A correlation in the repulsive lattice gas on the sodalite net

The infinite sodalite net has sites A to F in each cell (x,y,z). The bonds are A–B, A–C, A–D(1,0,0), A–E(0,0,−1), B–C(0,1,0), B–D, B–F(0,0,−1), C–E, C–F(1,0,0), D–E(0,1,0), D–F, E–F and their translates, where a bare letter means cell 0. Each site holds n = 0 or 1 particles. The Boltzmann weight has a factor (1/10)^(nᵢnⱼ) for each bond and (1/2)^nᵢ for each site. Bound ⟨nᵢnⱼ⟩ on sites B and D(1,0,0), averaged over the lattice's symmetries, in any periodic Gibbs state.

Bounds are rounded outwards (lower ones down, upper ones up), and the gaps between them come from the printed numbers.

Averaging over lattice symmetries keeps a state Gibbs. In a Gibbs state any finite set of free sites has Boltzmann probabilities given its boundary (the Dobrushin–Lanford–Ruelle equations), but the boundary's distribution is unknown. So any quantity's average lies between its least and greatest conditional mean, and terms that average to zero by symmetry may be added to it first. The tables give these conditional means, with one boundary state for each distinct row of means, and in each ⟨X⟩ is the wanted average.

Let site 0 = A be free, with the boundary 1 = B, 2 = C, 3 = D(1,0,0), 4 = E(0,0,−1). Take X = (n₁n₂ + n₁n₃ + n₂n₄ + n₃n₄)/4, Y = n₀ and V = (n₁ + n₂ + n₃ + n₄)/4. By symmetry ⟨Y⟩ = ⟨V⟩.
boundary | odds 0:1 | X | Y | V | X + (3/4)(Y − V)
0000 | 2:1 | 0 | 1/3 | 0 | 0.250
0001 | 20:1 | 0 | 1/21 | 1/4 | −0.152
0011 | 200:1 | 1/4 | 1/201 | 1/2 | −0.121
0110 | 200:1 | 0 | 1/201 | 1/2 | −0.371
0111 | 2000:1 | 1/2 | 1/2001 | 3/4 | −0.062
1111 | 20000:1 | 1 | 1/20001 | 1 | 1667/6667
X is least at 0000, 0001 and 0110, so ⟨X⟩ ≥ 0. X + (3/4)(Y − V) is greatest at 1111, so ⟨X⟩ ≤ 1667/6667.

Let sites 0 = A and 1 = B be free, with the boundary 2 = C, 3 = D(1,0,0), 4 = E(0,0,−1), 5 = C(0,1,0), 6 = D, 7 = F(0,0,−1). Take X = (n₀n₅ + n₀n₆ + n₁n₂ + n₁n₃)/4, Y = (n₀ + n₁)/2 and V = (n₂ + n₃ + n₅ + n₆)/4. By symmetry ⟨Y⟩ = ⟨V⟩.
boundary | odds 00:01:10:11 | X | Y | V | X + (7/25)(Y − V)
000000 | 40:20:20:1 | 0 | 7/27 | 0 | 0.073
000001 | 400:20:200:1 | 0 | 37/207 | 0 | 0.050
000010 | 400:20:200:1 | 67/828 | 37/207 | 1/4 | 0.061
000011 | 4000:20:2000:1 | 0.083 | 0.168 | 1/4 | 0.060
000110 | 4000:20:2000:1 | 0.166 | 0.168 | 1/2 | 0.073
000111 | 40000:20:20000:1 | 0.16662 | 0.16679 | 1/2 | 0.07332
001001 | 4000:200:200:1 | 0 | 67/1467 | 0 | 0.013
001010 | 4000:200:200:1 | 67/5868 | 67/1467 | 1/4 | −0.046
001011 | 40000:200:2000:1 | 0.012 | 0.026 | 1/4 | −0.051
001110 | 40000:200:2000:1 | 0.024 | 0.026 | 1/2 | −0.109
001111 | 400000:200:20000:1 | 0.024 | 0.024 | 1/2 | −0.109
010010 | 4000:200:200:1 | 67/2934 | 67/1467 | 1/2 | −0.104
010011 | 40000:200:2000:1 | 0.013 | 0.026 | 1/2 | −0.120
010110 | 40000:200:2000:1 | 0.025 | 0.026 | 3/4 | −0.178
010111 | 400000:200:20000:1 | 0.024 | 0.024 | 3/4 | −0.179
011011 | 400000:2000:2000:1 | 0.0025 | 0.0050 | 1/2 | −0.136
011110 | 400000:2000:2000:1 | 0.004 | 0.005 | 3/4 | −0.205
011111 | 4000000:2000:20000:1 | 0.0026 | 0.0027 | 3/4 | −0.207
110110 | 400000:2000:2000:1 | 0.005 | 0.005 | 1 | −0.274
110111 | 4000000:2000:20000:1 | 0.003 | 0.003 | 1 | −0.276
111111 | 40000000:20000:20000:1 | 0.0005 | 0.0005 | 1 | −0.279
X is least at 000000, 000001 and 001001, so ⟨X⟩ ≥ 0. X + (7/25)(Y − V) is greatest at 000111, so ⟨X⟩ ≤ 0.0734.

Let sites 0 = E(0,0,−1), 1 = A and 2 = B be free, with the boundary 3 = C(0,0,−1), 4 = D(0,−1,−1), 5 = F(0,0,−1), 6 = C, 7 = D(1,0,0), 8 = C(0,1,0), 9 = D. Take X = (n₀n₆ + n₀n₇ + n₂n₆ + n₂n₇)/4, Y = n₁, V = (n₆ + n₇)/2 and W = (n₀ + n₂)/2. By symmetry ⟨Y⟩ = ⟨V⟩ and ⟨W⟩ = ⟨Y⟩.
boundary | X | Y | V | W | X + (3/10)(Y − V) + (1/10)(W − Y)
0000000 | 0 | 49/249 | 0 | 23/83 | 167/2490
0000001 | 0 | 67/267 | 0 | 93/623 | 0.065
0000011 | 0 | 4669/18069 | 0 | 793/6023 | 0.065
0000100 | 0.1633 | 49/2049 | 1/2 | 223/683 | 0.051
0000101 | 0.093 | 67/2067 | 1/2 | 0.185 | −0.032
0000111 | 0.082 | 0.034 | 1/2 | 0.164 | −0.045
0001100 | 0.3326 | 0.0024 | 1 | 0.3326 | 0.066
0001101 | 0.190 | 0.003 | 1 | 0.190 | −0.090
0001111 | 0.169 | 0.003 | 1 | 0.169 | −0.114
0010000 | 0 | 4489/14289 | 0 | 163/4763 | 0.066
0010001 | 0 | 667/2067 | 0 | 863/46163 | 0.066
0010011 | 0 | 446689/1380489 | 0 | 7863/460163 | 0.066
0010100 | 0.023 | 0.044 | 1/2 | 0.046 | −0.114
0010101 | 0.013 | 0.045 | 1/2 | 0.025 | −0.126
0010111 | 0.012 | 0.046 | 1/2 | 0.023 | −0.127
0011100 | 0.047 | 0.005 | 1 | 0.047 | −0.247
0011101 | 0.026 | 0.005 | 1 | 0.026 | −0.270
0011111 | 0.024 | 0.005 | 1 | 0.024 | −0.273
0110001 | 0 | 444889/1342689 | 0 | 1563/447563 | 0.067
0110011 | 0 | 6667/20067 | 0 | 8563/4461563 | 0.067
0110101 | 0.002 | 0.047 | 1/2 | 0.005 | −0.138
0110111 | 0.001 | 0.047 | 1/2 | 0.003 | −0.139
0111101 | 0.005 | 0.005 | 1 | 0.005 | −0.294
0111111 | 0.003 | 0.005 | 1 | 0.003 | −0.296
1110011 | 0 | 44448889/133426689 | 0 | 15563/44475563 | 0.067
1110111 | 0.0002 | 0.048 | 1/2 | 0.0005 | −0.140
1111111 | 0.0005 | 0.005 | 1 | 0.0005 | −0.298
X is least at 0000000, 0000001 and seven other rows, so ⟨X⟩ ≥ 0. X + (3/10)(Y − V) + (1/10)(W − Y) is greatest at 0000000, so ⟨X⟩ ≤ 167/2490.

Using every such identity gives a linear program for the boundary states' probabilities. Each row below adds one set of free sites, which replaces any that it contains. Gaps are relative to |⟨nᵢnⱼ⟩|, which is 0.0395 at the last row's midpoint.
region added | unknowns | ⟨nᵢnⱼ⟩ ≥ | ⟨nᵢnⱼ⟩ ≤ | gap | time
each single site | 6 | 0.000 | 0.251 | 635% | <0.01 s
A, B | 24 | 0.005 | 0.062 | 144% | 0.01 s
E(0,0,−1), A, B | 48 | 0.005 | 0.060 | 139% | 0.02 s
A, B, C | 184 | 0.029 | 0.060 | 78% | 0.09 s
E(0,0,−1), F(0,0,−1), A, B | 170 | 0.029 | 0.060 | 78% | 0.2 s
E(0,0,−1), A, B, C, D(1,0,0) | 196 | 0.032 | 0.060 | 71% | 0.2 s
C(−1,0,−1), D(0,0,−1), E(0,0,−1), F(0,0,−1), A, B | 576 | 0.033 | 0.046 | 33% | 2 s
A, C, D(1,0,0), E(1,0,0), F(1,0,0), A(1,0,1), B(1,0,1) | 570 | 0.033 | 0.046 | 33% | 3 s

In row 5, the range is [1×10⁻⁷, 0.111] from one region and its own symmetries alone, [0.018, 0.065] with identities between single sites and [0.027, 0.060] with those between pairs. With the weight (1/10)^(nᵢnⱼ) changed to w^(nᵢnⱼ), row 5 gives [0.028, 0.061] at w = 1/20, [0.032, 0.059] at w = 1/6 and [0.036, 0.058] at w = 1/4.